Ground-state bootstrap of coupled anharmonic modes

On the whole of ℝ², with ħ = 1, H = ½(p_x² + p_y²) + V and
  V = −0.5x² + 0.1x⁴ + 0.5y⁴ + 0.1xy².
Bound the ground energy E₀ on both sides.

Bounds, including derived ones, are rounded outwards (lower ones down, upper ones up). Widths, growth factors and percentages come from the printed numbers, and keep two significant digits.

The ground state is invariant under y → −y. The partial derivatives of V are
  V_x = 0.4x³ + 0.1y² − x
  V_y = 2y³ + 0.2xy
Stationarity, ⟨[H, O]⟩ = 0, gives
  O = xp_x: ⟨p_x²⟩ = 0.4⟨x⁴⟩ + 0.1⟨xy²⟩ − ⟨x²⟩
  O = yp_y: ⟨p_y²⟩ = 2⟨y⁴⟩ + 0.2⟨xy²⟩
  O = p_x: 0.4⟨x³⟩ + 0.1⟨y²⟩ − ⟨x⟩ = 0
So E₀ = ⟨ε⟩, with ε = 0.3x⁴ + 1.5y⁴ + 0.25xy² − x².

Every state has ⟨O†O⟩ ≥ 0, and the ground state also has ⟨O†[H, O]⟩ ≥ 0, as O cannot lower its energy. For O = ∂_x + W, with a polynomial W, these are ⟨P⟩ ≥ 0 and ⟨N⟩ ≥ 0, where
  P = xV_x + W² − W_x, N = ½V_xx − 2WV_x + 0.5|∇W|², and likewise in the other variables.

From below:
  O = ∂_x − 0.1 + 0.2x + 0.5y²: P₁ = 0.4x⁴ + 0.25y⁴ + 0.3xy² − 0.96x² − 0.1y² − 0.04x − 0.19
  O = ∂_y + y: P₂ = 2y⁴ + 0.2xy² + y² − 1
  ε − 0.5P₁ − 0.5P₂ = 0.1x⁴ + 0.375y⁴ − 0.52x² − 0.45y² + 0.02x + 0.595
This equals −0.27 + vᵀGv, where the positive pivots of G's Gaussian elimination show that it is a sum of squares:
  v = (y², x², x, 1), G = [0.375, 0, 0, −0.225; 0, 0.1, 0, −0.264; 0, 0, 0.008, 0.01; −0.225, −0.264, 0.01, 0.865], pivots ≈ 0.38, 0.10, 0.0080, 0.021
Hence E₀ ≥ −0.27.

From above:
  O = ∂_x + 0.9x: N₃ = −0.72x⁴ − 0.18xy² + 2.4x² − 0.095
  O = ∂_y + 2.1y: N₄ = −8.4y⁴ − 0.84xy² + 3y² + 0.1x + 2.205
  −ε − 0.42N₃ − 0.24N₄ = 0.0024x⁴ + 0.516y⁴ + 0.0272xy² − 0.008x² − 0.72y² − 0.024x − 0.4893
This equals −0.77 + vᵀGv:
  v = (y², x², x, 1), G = [0.516, 0, 0.0136, −0.36; 0, 0.0024, 0, −0.005; 0.0136, 0, 0.002, −0.012; −0.36, −0.005, −0.012, 0.2807], pivots ≈ 0.52, 0.0024, 0.0016, 0.015
Hence E₀ ≤ 0.77.

Give weight 1 to x and y and weight 2 to each momentum. Both conditions, for all O up to a total weight, and stationarity, for products of two such O, form a semidefinite program in the moments. Its least and greatest ⟨H⟩ bound E₀, and its duals are checked exactly. The width between the bounds is relative to the zero-point energy, E₀ − min V ≈ 1.01.

constraints | free moments | lower | upper | width | seconds
⟨V⟩ with position moments only | 8 | −0.6376 | none | — | 0.02
weight 2, without ⟨O†[H, O]⟩ ≥ 0 | 7 | −0.202 | none | — | 0.03
weight 2 (8 operators) | 10 | −0.202 | 0.746 | 0.94 | 0.04
weight 3 (16 operators) | 20 | 0.338 | 0.518 | 0.18 | 0.07
weight 4 (30 operators) | 30 | 0.36842 | 0.428 | 0.059 | 0.2
weight 5 (50 operators) | 48 | 0.3688312 | 0.3718 | 0.0029 | 0.7
weight 6 (80 operators) | 65 | 0.36883805 | 0.368885 | 4.6×10⁻⁵ | 3
weight 7 (120 operators) | 93 | 0.36883823 | 0.36883874 | 5.0×10⁻⁷ | 11
weight 8 (175 operators) | 119 | 0.36883823 | 0.36883824 | 9.9×10⁻⁹ | 45

Trial states give E₀ ≤ 0.36973 (Hartree product) and E₀ ≤ 0.36883824 (44 oscillator states a variable). The bootstrap's upper bound passes the first at weight 6.

With constraints left out at weight 5, each bound's distance from the opposite end of the best interval, [0.36883823, 0.36883824], grows by the factor in brackets:

restriction | lower | upper
no O above weight 2 mixes variables | 0.36873 (×15) | 0.3747 (×2.0)
⟨O†O⟩ only without momenta | 0.3659 (×420) | 0.390 (×7.1)
⟨O†[H, O]⟩ ≥ 0 only to weight 4, stationarity kept | 0.36842 (×59) | 0.428 (×20)
no O of weight 5 acts on x | 0.36843 (×58) | 0.428 (×20)
no O of weight 5 acts on y | 0.368819 (×2.7) | 0.3723 (×1.2)

The same constraints bound other means. The further columns are uncertified.

mean of | certified at weight 5 | a loose optimum at weight 2, without ⟨O†[H, O]⟩ ≥ 0 | Hartree product state
x | [−0.354, −0.336] | −0.024 | −0.34
x² | [1.5073, 1.5126] | 2.59 | 1.51
y² | [0.36753, 0.36777] | 0.50 | 0.37
x²y² | [0.5598, 0.5622] | 1.30 | 0.55
x⁴ | [4.555, 4.584] | 6.72 | 4.55
p_x² | [0.3005, 0.3064] | 0.096 | 0.30

The variance of x is at least 1.381, so the dipole sum rule makes its polarizability at least 4 × 1.381² ≥ 7.628. A Gaussian with variances 1 and 0.35, centred at (−0.16, 0), gives E₀ ≤ 0.4630, above the best upper bound by 9.3% of the zero-point energy. The harmonic approximation min V + ½Σω, with min V ≈ −0.638 and ω ≈ 0.79, 1.43, gives 0.472, which is provably too high.